Closing an energy window from both sides: 7 electrons in 7 orbitals of the radical C=[As] with its C–As bond stretched to 2.35 Å

The radical CH₂As (SMILES C=[As]), with its C–As bond stretched from 1.77 to 2.35 Å. It lies in the yz plane. Bond lengths in Å: C–H3 1.08. We keep 7 electrons in 7 delocalized ROHF/def2-SVP orbitals of the doublet, named by their main parts, and freeze the other 34. Filled in the mean field: 1 = σ(C–H3) + σ(C–As), 2 = σ(C–H3) − σ(C–As), 3 = πx(C–As). Half filled: 4 = py(As). Empty: 5 = πx*(C–As), 6 = σ*(C–As), 7 = σ*(C–H3).

H = Σ h_pq E_pq + ½ Σ (pq|rs)(E_pq E_rs − δ_qr E_ps), where E_pq = a_p†a_q + b_p†b_q, and a and b annihilate up and down electrons. Our bounds are for this finite model, defined by these rounded integrals, with h_pq = h_qp, (pq|rs) = (qp|rs) = (rs|pq) and all others zero. Repulsion integrals under 12 were replaced by their mean field. All energies are in millihartree.
h11 = −2957, h22 = −2636, h33 = −1993, h44 = −1826, h55 = −2335, h66 = −2046, h77 = −1966, h12 = 62, h14 = −11, h16 = −136, h17 = −236, h24 = −27, h26 = 210, h27 = −112, h35 = −292, h47 = 28, h67 = −50
(11|11) = 656, (11|22) = 442, (11|33) = 263, (11|44) = 196, (11|55) = 439, (11|66) = 315, (11|77) = 604, (22|22) = 488, (22|33) = 305, (22|44) = 257, (22|55) = 414, (22|66) = 377, (22|77) = 424, (33|33) = 322, (33|44) = 304, (33|55) = 304, (33|66) = 317, (33|77) = 245, (44|44) = 390, (44|55) = 238, (44|66) = 320, (44|77) = 182, (55|55) = 460, (55|66) = 335, (55|77) = 419, (66|66) = 383, (66|77) = 293, (77|77) = 627
(12|12) = 74, (13|13) = 15, (15|15) = 47, (16|16) = 28, (17|17) = 118, (23|23) = 18, (25|25) = 22, (26|26) = 89, (27|27) = 54, (34|34) = 16, (35|35) = 96, (36|36) = 17, (46|46) = 19, (56|56) = 20, (57|57) = 22, (67|67) = 17
(11|12) = 69, (11|14) = 14, (11|16) = 47, (11|17) = 40, (11|24) = 14, (11|26) = −112, (11|35) = 125, (11|47) = −12, (11|67) = 37, (22|12) = −36, (22|16) = 45, (22|17) = 50, (22|26) = −86, (22|27) = 47, (22|35) = 81, (33|12) = −30, (33|17) = 31, (33|26) = 13, (33|27) = 17, (33|35) = −21, (44|12) = −34, (44|17) = 14, (44|26) = 54, (44|35) = −61, (44|67) = −14, (55|16) = 46, (55|17) = 84, (55|26) = −85, (55|27) = 47, (55|35) = 102, (66|12) = −48, (66|16) = 24, (66|17) = 46, (66|27) = 27, (66|67) = −13, (77|12) = 82, (77|14) = 16, (77|16) = 30, (77|26) = −114, (77|35) = 120, (77|47) = −14, (77|67) = 30
(12|16) = −23, (12|17) = −31, (12|27) = −21, (13|15) = 25, (13|56) = 12, (13|57) = 12, (15|25) = −13, (15|56) = 19, (15|57) = 26, (16|17) = 32, (16|26) = −34, (16|35) = 27, (17|26) = −23, (17|27) = 55, (17|35) = 31, (23|25) = 13, (23|56) = −16, (25|56) = −15, (26|27) = −22, (26|35) = −72, (27|35) = 19, (27|67) = −23

We want a narrow window on the energy E of the lowest doublet. Is the lower bound or the trial state more at fault? The variational 2-RDM (two-electron reduced density matrix) lower bound, or bootstrap, is a semidefinite program. Its unknowns are the one- and two-body moments (expectation values), and it minimizes ⟨H⟩ under conditions that the true state meets. The moments that it finds, the minimizer, need not be those of any state. They can be taken real, and averaged over spin rotations and the changes of orbitals' signs that leave H unchanged. For an open shell, averaging over rotations makes the program smaller but the bound weaker. We start with the sum rules ⟨N⟩ = 7, ⟨E_pq N⟩ = 7⟨E_pq⟩ and ⟨S²⟩ = ¾, and with ⟨O†O⟩ ≥ 0 for every O that removes two electrons (the P condition), adds two (Q) or moves one (G). At each step we try further conditions, going on to larger ones, up to a limit, if none gains much. We shortlist them by their results, and from that list keep the cheapest that gains at least half as much as the best. We then try some larger trial states, and take the smallest that would gain more than that condition did. As if full CI were out of reach, we allow at most 666 coefficients.

For orbital 1, say, α1 = a1†a1, β1 = b1†b1, α1′ = 1 − α1, n1 = E11, m1 = 2 − n1, q1 = n1 − 1, S1 is its spin, and z1, s1 and d1 project on zero, single and double occupation. A configuration lists the number of electrons in each orbital. The upper bound comes from a cheap configuration-interaction (CI) trial state, here CI in the configurations 2221000, 2111110, 2201200, 2021020, 0221002, 1211110 and 1121002, at −10269.066. Its main configurations, with their weights rounded down, are 2221000 93.3%, 2111110 3.1%, 2201200 2.2%, 2021020 0.53%, 0221002 0.37%, 1211110 0.21%. We start from the minimizer's likeliest configuration, and add others, now and later, in order of their gains in perturbation theory. Numbers are computed in floating point unless they are called proved. Proved bounds are rounded outwards. Unproved energies and gains can be off by 1 in their last digit, as we round them so that they add up. Working uses the printed numbers, an expectation value given without working uses the unrounded moments, and a 0 may be a small number rounded.

Step 1. P, Q and G give −10327.969, which leaves a gap of 58.903. We show a few of the moments, rounded, in units of 10⁻⁴. We mostly pick ones that differ a lot from the trial state's, or that a test below depends on.
moment | meaning | trial state | minimizer
d6 | σ*(C–As) doubly occupied | 54 | 274
m3 | holes in πx(C–As) | 772 | 3667
n5 | electrons in πx*(C–As) | 772 | 3561
z3 | πx(C–As) empty | 220 | 887
S3·S4 | spin correlation of πx(C–As) and py(As) | 10 | 853
S4·S6 | spin correlation of py(As) and σ*(C–As) | 11 | 312
E53 | an electron from πx(C–As) to πx*(C–As) | 0 | 2705
Against the trial state, the minimizer changes the terms of H that move no electrons by +99.67. Among the others, it saves most on moving an electron from πx(C–As) to πx*(C–As) (−47.39), then an electron from orbital 2 to σ*(C–As) (−27.68), then a pair from πx(C–As) to πx*(C–As) (−20.27).

Erdahl's T1 condition is ⟨O†O + OO†⟩ ≥ 0 for any sum O of products of three annihilators. The three-body terms cancel. T2 is like T1, but for products of a creator followed by two annihilators. The negative eigenvalues of the whole T1 matrix, over spin orbitals, add up to −5982 in those units, with most weight on products of the orbitals 345 (18%), 157 (7%), 256 (5%) and 235 (5%). Those of T2 add up to −24440, led by 3†34 (5%), 5†45 (4%), 4†35 (4%) and 5†35 (3%).

To find the numbered tests, we scan thousands of simple inequalities at the minimizer, and pick a few that it breaks, favouring short ones with a large estimated gain.

(1) W = 3 S2·S6 − 5 S4·S6 vanishes unless σ*(C–As) has an unpaired electron. If only orbital 2 has one too, W ≥ −9/4, and if only 4 has, W ≥ −5/4. If both have, W is −½ in the quartet and −3 or 4 in the doublets. So W ≥ −3 s6.
⟨3 s6 + 3 S2·S6 − 5 S4·S6⟩ = 3(777) + 3(−561) − 5(312) = −912, which is impossible. The trial state gives 257.

(2) The spin of py(As) can couple to πx(C–As) only while that holds one electron, and S3·S4 is −¾ in a singlet and ¼ in a triplet. So S3·S4 ≤ ¼ s3.
⟨¼ s3 − S3·S4⟩ = ¼(1894) − 853 = −379.5, which is impossible. The trial state gives 73. Mixing in 379.5/452.5 ≈ 84% of the trial state would repair it, so alone it can close at most that much of the gap.

T2′ extends T2 by letting each of its two squares add its own single annihilators, on any of the same orbitals, to O. Braces limit O to some orbitals. Three sets in braces give the orbitals for each of O's three factors. Doublet or quartet limits O to that spin. We can ask that a few orbitals have a positive reduced density matrix, with only the electron numbers and spins that the other orbitals can complete. Its higher moments are new unknowns, shared with any other condition on those orbitals.
A condition's cost is its number of Lagrange multipliers: one for an equation or inequality, and r(r + 1)/2 for each spin block with r rows, which makes 3724 for P, Q and G. Its least eigenvalue is that of its matrix at the current minimizer, in the moments' units, with a row for each distinct product of operators. Its gain is the rise in the bound when we add it and solve again. A density matrix has a row for each allowed state. Higher moments are chosen to make the least eigenvalue as large as possible, even where kept conditions share them.
To search for good orbitals for a type of condition, we estimate the gains of many choices, solve with up to three of the most promising, and list the best. Other candidates may just take the orbitals of a numbered test. In all we solve with 13 conditions, and list 6.
condition | cost | least eigenvalue | gain
(2) alone | 1 | – | 1.114
T2 on {3,4} | 39 | −338 | 0.560
quartet T2 on {1,2,7} | 45 | −26 | 0.407
density matrix of {2,4,6} | 105 | −18 | 0.864
T2′ on {3,5}†{4}{3,5} | 115 | −625 | 1.130
quartet T2 on {1,5,6}†{2,3}{1,2,5,6} | 231 | −52 | 0.747
We keep (2) alone, and the gap falls to 57.789.

We can also lower the upper bound. The trial state has 16 coefficients, one for each spin-adapted configuration, and we try some with more.
trial state | coefficients | fall in energy
CI with a fixed number of electrons in each group of orbitals (2 in {1,7}, 2 in {2,6}, 2 in {3,5}, 1 in {4}) | 76 | 26.616
CI with at most one singly occupied orbital | 140 | −18.379
CISD (up to two electrons moved from 2221000) | 169 | 29.256
CISDT (up to three electrons moved from 2221000) | 465 | 34.959
We move to CI with a fixed number of electrons in each group of orbitals (2 in {1,7}, 2 in {2,6}, 2 in {3,5}, 1 in {4}), at −10295.682, and the gap falls to 31.173.

Step 2.
moment | meaning | trial state | minimizer
d6 | σ*(C–As) doubly occupied | 128 | 272
S4·S5 | spin correlation of py(As) and πx*(C–As) | −351 | −602
S4·S6 | spin correlation of py(As) and σ*(C–As) | 62 | 306
E62E53 | electrons from orbital 2 to σ*(C–As) and from πx(C–As) to πx*(C–As) | 3573 | 4217
E71E72 | electrons from orbital 1 to σ*(C–H3) and from orbital 2 to σ*(C–H3) | 0 | −845

The negative eigenvalues of T1 add up to −5248, led by 345 (10%), 157 (8%), 256 (7%) and 235 (5%). Those of T2 add up to −21105, led by 3†17 (3%), 3†26 (3%), 5†45 (3%) and 5†35 (3%).

(3) The spin of py(As) can couple to σ*(C–As) only while that holds one electron. So S4·S6 ≤ ¼ s6.
⟨¼ s6 − S4·S6⟩ = ¼(778) − 306 = −111.5, which is impossible. The trial state gives 138.

(4) W = 5 S2·S6 − 3 S4·S6 vanishes unless σ*(C–As) has an unpaired electron. If only orbital 2 has one too, W ≥ −15/4, and if only 4 has, W ≥ −¾. If both have, W is ½ in the quartet and −4 or 3 in the doublets. So W ≥ −4 s6.
⟨4 s6 + 5 S2·S6 − 3 S4·S6⟩ = 4(778) + 5(−562) − 3(306) = −616, which is impossible. The trial state gives 219.

We solve with 14 conditions, and list 7.
condition | cost | least eigenvalue | gain
density matrix of {4,6} | 15 | −56 | 0.347
T2 on {2,4} | 39 | −48 | 0.056
density matrix of {2,4,6} | 105 | −17 | 0.856
density matrix of {1,2,7} | 105 | −3.4 | 0.974
T2′ on {3,5}†{4}{3,5} | 115 | −133 | 0.038
quartet T2 on {1,2,6,7} | 300 | −51 | 1.846
T2′ on {3,5}†{7}{1,2,6,7} | 372 | −68 | 0.864
We keep the density matrix of {1,2,7}, and the gap falls to 30.199.

trial state | coefficients | fall in energy
the same CI with 1121002, 1211110, 1121020, 0221011, 2021002, 2111101, 0221200 and 2201020 added | 95 | 9.722
CISD (up to two electrons moved from 2221000) | 169 | 2.640
CISDT (up to three electrons moved from 2221000) | 465 | 8.343
CI with at most three singly occupied orbitals | 560 | −20.417
We move to the same CI with 1121002, 1211110, 1121020, 0221011, 2021002, 2111101, 0221200 and 2201020 added, at −10305.404, and the gap falls to 20.477.

Step 3.
moment | meaning | trial state | minimizer
m1n5 | holes in orbital 1 times electrons in πx*(C–As) | 98 | 459
m2n6 | holes in orbital 2 times electrons in σ*(C–As) | 1254 | 1641
S2·S4 | spin correlation of orbital 2 and py(As) | −62 | −351
S4·S6 | spin correlation of py(As) and σ*(C–As) | 56 | 308
E62E53 | electrons from orbital 2 to σ*(C–As) and from πx(C–As) to πx*(C–As) | 3530 | 4221
Against the trial state, the minimizer changes the terms of H that move no electrons by +27.30. Among the others, it saves most on moving two electrons from orbital 2 and πx(C–As) to πx*(C–As) and σ*(C–As) (−9.95), then an electron from πx(C–As) to πx*(C–As) (−9.66), then two electrons from orbitals 1 and 2 to σ*(C–H3) (−3.72).

The negative eigenvalues of T1 add up to −4866, led by 157 (9%), 345 (9%), 256 (8%) and 246 (6%). Those of T2 add up to −19277, led by 3†17 (3%), 3†26 (3%), 5†35 (3%) and 6†36 (3%).

(5) This tests the spins and occupations of orbital 2, py(As) and σ*(C–As) with the T2 operators u = a4†a2a6 and v = b4†a2b6, writing (u,v) for ⟨u†v + vu†⟩.
(u,u) = ⟨α2α4′α6 + α2′α4α6′⟩ = ⟨α6 + α2′α4 − α2′α6 − α4α6⟩ = 657 + 408 − 598 − 421 = 46
(v,v) = ⟨α2β4′β6 + α2′β4β6′⟩ = ⟨β6 + α2′β4 − α2′β6 − β4β6⟩ = 657 + 173 − 223 − 421 = 186
(u,v) = ⟨a4†b6†b4a6⟩ = −205
For O = u + v, (O,O) = 46 + 186 + 2(−205) = −178, which is impossible. The trial state gives 306.

(6) X = α5 + α6 + α7 − α1′ − α2′ takes integer values, so X(X − 1) ≥ 0.
⟨½X(X − 1)⟩ = ⟨α1′ + α2′ + α1′α2′ − α1′α5 − α1′α6 − α1′α7 − α2′α5 − α2′α6 − α2′α7 + α5α6 + α5α7 + α6α7⟩ = 188 + 623 + 47 − 106 − 93 − 111 − 216 − 598 − 70 + 179 + 60 + 37 = −60, which is impossible. The trial state gives 1.5.

We solve with 13 conditions, and list 7.
condition | cost | least eigenvalue | gain
(6) alone | 1 | – | 0.294
(5) with any coefficients | 3 | −100 | 0.181
T2 on {4}†{2}{6} | 4 | −103 | 0.190
T2′ on {2,6}†{3,5}{3,5} | 139 | −155 | 0.632
quartet T2 on {1,2,6,7} | 300 | −38 | 1.160
density matrices of {1,2,3}, {1,6,7}, {2,3,6} and {2,4,6} | 420 | −17 | 1.914
quartet T2 on {1,3,6,7}†{1,5,6,7}{2,5,6,7} | 820 | −69 | 1.999
We keep quartet T2 on {1,2,6,7}, and the gap falls to 19.317.

trial state | coefficients | fall in energy
the same CI with 1221010, 1121200 and 0221020 added | 100 | 1.665
the same CI with 1221010, 1121200, 0221020, 1101220, 2021011, 0211111, 1101202 and 1111120 added | 116 | 3.281
multireference CISD (up to two electrons moved from 2221000 or 2211100) | 319 | −1.634
multireference CISD (up to two electrons moved from 2221000, 2211100 or 2201200) | 352 | 3.294
We move to the same CI with 1221010, 1121200 and 0221020 added, at −10307.069, and the gap falls to 17.652.

Step 4.
moment | meaning | trial state | minimizer
q4 | excess electrons in py(As) | 0 | 161
S2·S4 | spin correlation of orbital 2 and py(As) | −63 | −368
S4·S6 | spin correlation of py(As) and σ*(C–As) | 58 | 315
E53 | an electron from πx(C–As) to πx*(C–As) | 2876 | 2799
E42² | a pair from orbital 2 to py(As) | 0 | 29

The negative eigenvalues of T1 add up to −4513, led by 345 (10%), 157 (9%), 256 (7%) and 246 (7%). Those of T2 add up to −18002, led by 5†35 (3%), 3†26 (3%), 3†17 (3%) and 3†25 (3%).

(7) An orbital that is empty or doubly occupied acts as a spin ½ (Anderson's pseudospin), which adding a pair flips. W = ¼[(n2 − 1)(n4 − 1) + (E24² + E42²)] is a product of the pseudospins of orbital 2 and py(As). It is ¼ or −¾ if neither is singly occupied, and otherwise 0. So W ≤ ¼(1 − s4).
⟨¼(1 − s4) − W⟩ = ⟨¼ − ¼ q4 − ¼ s4 + ¼ m2q4 − ½ E42²⟩ = 2500 − ¼(161) − ¼(9824) + ¼(−44) − ½(29) = −21.75, which is impossible. The trial state gives 0.

We solve with 11 conditions, and list 7.
condition | cost | least eigenvalue | gain
(7) alone | 1 | – | 0.049
(7) for every choice of orbitals | 42 | – | 0.078
density matrix of {2,4,6} | 105 | −16 | 0.668
quartet T2 on {2,3,5,6} | 300 | −115 | 0.664
density matrices of {1,2,3}, {2,3,6}, {2,4,6} and {3,5,6} | 420 | −16 | 1.630
quartet T2 on {1,3,6,7}†{1,5,6,7}{2,5,6,7} | 820 | −64 | 0.947
quartet T2 on {1,2,3,5,6} | 1275 | −130 | 2.254
We keep the density matrices of {1,2,3}, {2,3,6}, {2,4,6} and {3,5,6}, and the gap falls to 16.022.

trial state | coefficients | fall in energy
the same CI with 1101220, 2021011 and 1101202 added | 106 | 1.120
the same CI with 1101220, 2021011, 1101202, 0211111, 1111102, 1111120, 1011112 and 0201211 added | 128 | 2.424
multireference CISD (up to two electrons moved from 2221000, 2211100 or 2201200) | 352 | 1.629
We move to the same CI with 1101220, 2021011, 1101202, 0211111, 1111102, 1111120, 1011112 and 0201211 added, at −10309.493, and the gap falls to 13.598.

Step 5.
moment | meaning | trial state | minimizer
s4 | py(As) singly occupied | 10000 | 9842
q4n5 | excess electrons in py(As) times electrons in πx*(C–As) | 0 | 218
S3·S4 | spin correlation of πx(C–As) and py(As) | 264 | 433
E54² | a pair from py(As) to πx*(C–As) | 0 | 124
E62E53 | electrons from orbital 2 to σ*(C–As) and from πx(C–As) to πx*(C–As) | 3469 | 4113
Against the trial state, the minimizer changes the terms of H that move no electrons by +16.81. Among the others, it saves most on moving two electrons from orbital 2 and πx(C–As) to πx*(C–As) and σ*(C–As) (−9.27), then an electron from πx(C–As) to πx*(C–As) (−4.62).

The negative eigenvalues of T1 add up to −3577, led by 157 (11%), 345 (10%), 256 (7%) and 235 (5%). Those of T2 add up to −14300, led by 5†35 (4%), 3†35 (3%), 3†17 (3%) and 3†25 (3%).

(8) W = ¼[(n4 − 1)(n5 − 1) + (E45² + E54²)] is a product of the pseudospins of py(As) and πx*(C–As). It is ¼ or −¾ if neither is singly occupied, and otherwise 0. So W ≤ ¼(1 − s4).
⟨¼(1 − s4) − W⟩ = ⟨¼ + ¼ q4 − ¼ s4 − ¼ q4n5 − ½ E54²⟩ = 2500 + ¼(107) − ¼(9842) − ¼(218) − ½(124) ≈ −50, which is impossible. The trial state gives 0.

We solve with 10 conditions, and list 6.
condition | cost | least eigenvalue | gain
(8) alone | 1 | – | 0.046
density matrix of {4,5} | 15 | −25 | 0.047
quartet T2 on {1,2,3,6,7}†{2,5,6}{3,5,6} | 465 | −59 | 0.474
density matrix of {1,2,5,6} | 943 | −1.3 | 1.764
quartet T2 on {1,2,3,5,6} | 1275 | −87 | 1.537
density matrices of {1,2,5,6} and {2,3,5,6} | 1886 | −3.5 | 3.404
We keep the density matrix of {1,2,5,6}, and the gap falls to 11.834.

trial state | coefficients | fall in energy
the same CI with 0211120, 2001202 and 2001211 added | 133 | 0.418
the same CI with 0211120, 2001202, 2001211, 0201220, 2101201, 1201210, 1021012 and 2021200 added | 141 | 0.837
The condition gained more, so the trial state stays.

We stop here, at our limit of five steps.

These five additions cost 1769. Leaving out each addition in turn would lose 1.143, 0.458, 1.210, 1.183 and 1.764. For comparison, with the last trial state, P, Q and G would leave 7.230 with all of T1 at a cost of 6958, or 3.080 with all of T2′ at a cost of 74781.

For the member of the multiplet with Sz = S, which S₊ annihilates, instead of the average over rotations, P, Q and G alone would cost 10675 and leave an energy gap of 14.376.

For the conditions that we kept, the Lagrange multipliers write H as a constant plus terms with nonnegative expectation values (a sum-of-squares certificate, too long to print). Rounding them and the trial state, checking in exact arithmetic and rounding the result outwards proves −10321.327 ≤ E ≤ −10309.493.
Evaluating the certificate in the trial state shows where the remaining gap is, rounded so as to add up: 0.891 in P, 0.924 in Q, 7.189 in G, 0.491 in (2), 0.282 in the density matrix of {1,2,7}, 0.616 in quartet T2 on {1,2,6,7}, 0.712 in the density matrices of {1,2,3}, {2,3,6}, {2,4,6} and {3,5,6} and 0.729 in the density matrix of {1,2,5,6}. Full CI, which is affordable here, gives −10310.709, so 1.216 of the gap is the trial state's own error.